Symmetry sectors of spinless fermions on a triangle with a tail

The bonds ⟨ij⟩ are 1–2, 1–3, 2–3, 3–4. N fermions have H = Σ [V nᵢnⱼ − t(cᵢ†cⱼ + cⱼ†cᵢ)]. Enclose the lowest eigenvalue E₀, and find its symmetry, for
  (a) N = 2; t = 1; V = 2
  (b) N = 2; t = −1; V = −1
  (c) N = 2; t = 2; V = −1
  (d) N = 2; t = −1; V = −2 on 1–2 and 4 elsewhere

Bounds are rounded outwards (lower ones down, upper ones up), and the distance from E₀ to the levels of any other sector is rounded down.

(a) Label each site by its occupation, and order the creation operators by site. A symmetry relabels them, and reordering gives a sign. Split the 6 states by their sign under the site swap (1 2). In a sector, the amplitudes of a few configurations fix the rest, and each row below gives Hψ at one of them.

Sector (+), on 1010, 1001, 0011: [[1, −1, 0], [−1, −1, −1], [0, −2, 2]]. Its characteristic polynomial is x³ − 2x² − 4x + 6. At x = −1.87 − u, it is −(u³ + 7.61u² + 13.9707u + 0.0530…), which has no zero for u ≥ 0, and at x = −1.86 it has the other sign, about 0.086. So the lowest root lies between −1.87 and −1.86.

Sector (−), on 1100, 1010, 1001: [[2, −2, 0], [−1, 3, −1], [0, −1, 1]]. Each diagonal entry, less the sizes of the rest of its row, gives the start of a Gershgorin disc: 0, 1, 0. So no level is below 0.

So −1.87 ≤ E₀ ≤ −1.86, in sector (+). Every level of the other sector is at least 1.86 higher.

(b) Split the 6 states by their sign under the site swap (1 2).

Sector (+), on 1010, 1001, 0011: [[0, 1, 0], [1, 1, 1], [0, 2, −1]]. Gershgorin's discs start at −1, −1, −3. So no level is below −3.

Sector (−), on 1100, 1010, 1001: [[−1, 2, 0], [1, −2, 1], [0, 1, −1]]. Its polynomial is x³ + 4x² + 2x − 1 = (x + 1)(x² + 3x − 1). The lowest root is −3/2 − √13/2 ≈ −3.3028.

So E₀ = −3/2 − √13/2 ≈ −3.3028, in sector (−). Every level of the other sector is at least 0.30 higher. A bound from the fully symmetric sector alone would have been false.

(c) Split the 6 states by their sign under the site swap (1 2).

Sector (+), on 1010, 1001, 0011: [[−3, −2, 0], [−2, −2, −2], [0, −4, −1]]. Its polynomial is x³ + 6x² − x − 22. At x = −5.45 − u, it is −(u³ + 10.35u² + 22.7075u + 0.213…), and at x = −5.44 it is about 0.012. So the lowest root lies between −5.45 and −5.44.

Sector (−), on 1100, 1010, 1001: [[−1, −4, 0], [−2, 1, −2], [0, −2, 2]]. Gershgorin's discs start at −5, −3, 0. So no level is below −5.

So −5.45 ≤ E₀ ≤ −5.44, in sector (+). Every level of the other sector is at least 0.44 higher.

(d) Split the 6 states by their sign under the site swap (1 2).

Sector (+), on 1010, 1001, 0011: [[5, 1, 0], [1, 1, 1], [0, 2, 4]]. Gershgorin's discs start at 4, −1, 2. So no level is below −1.

Sector (−), on 1100, 1010, 1001: [[−2, 2, 0], [1, 3, 1], [0, 1, −1]]. Its polynomial is x³ − 10x − 10. At x = −2.43 − u, it is −(u³ + 7.29u² + 7.7147u + 0.0489…), and at x = −2.42 it is about 0.028. So the lowest root lies between −2.43 and −2.42.

So −2.43 ≤ E₀ ≤ −2.42, in sector (−). Every level of the other sector is at least 1.42 higher. A bound from the fully symmetric sector alone would have been false.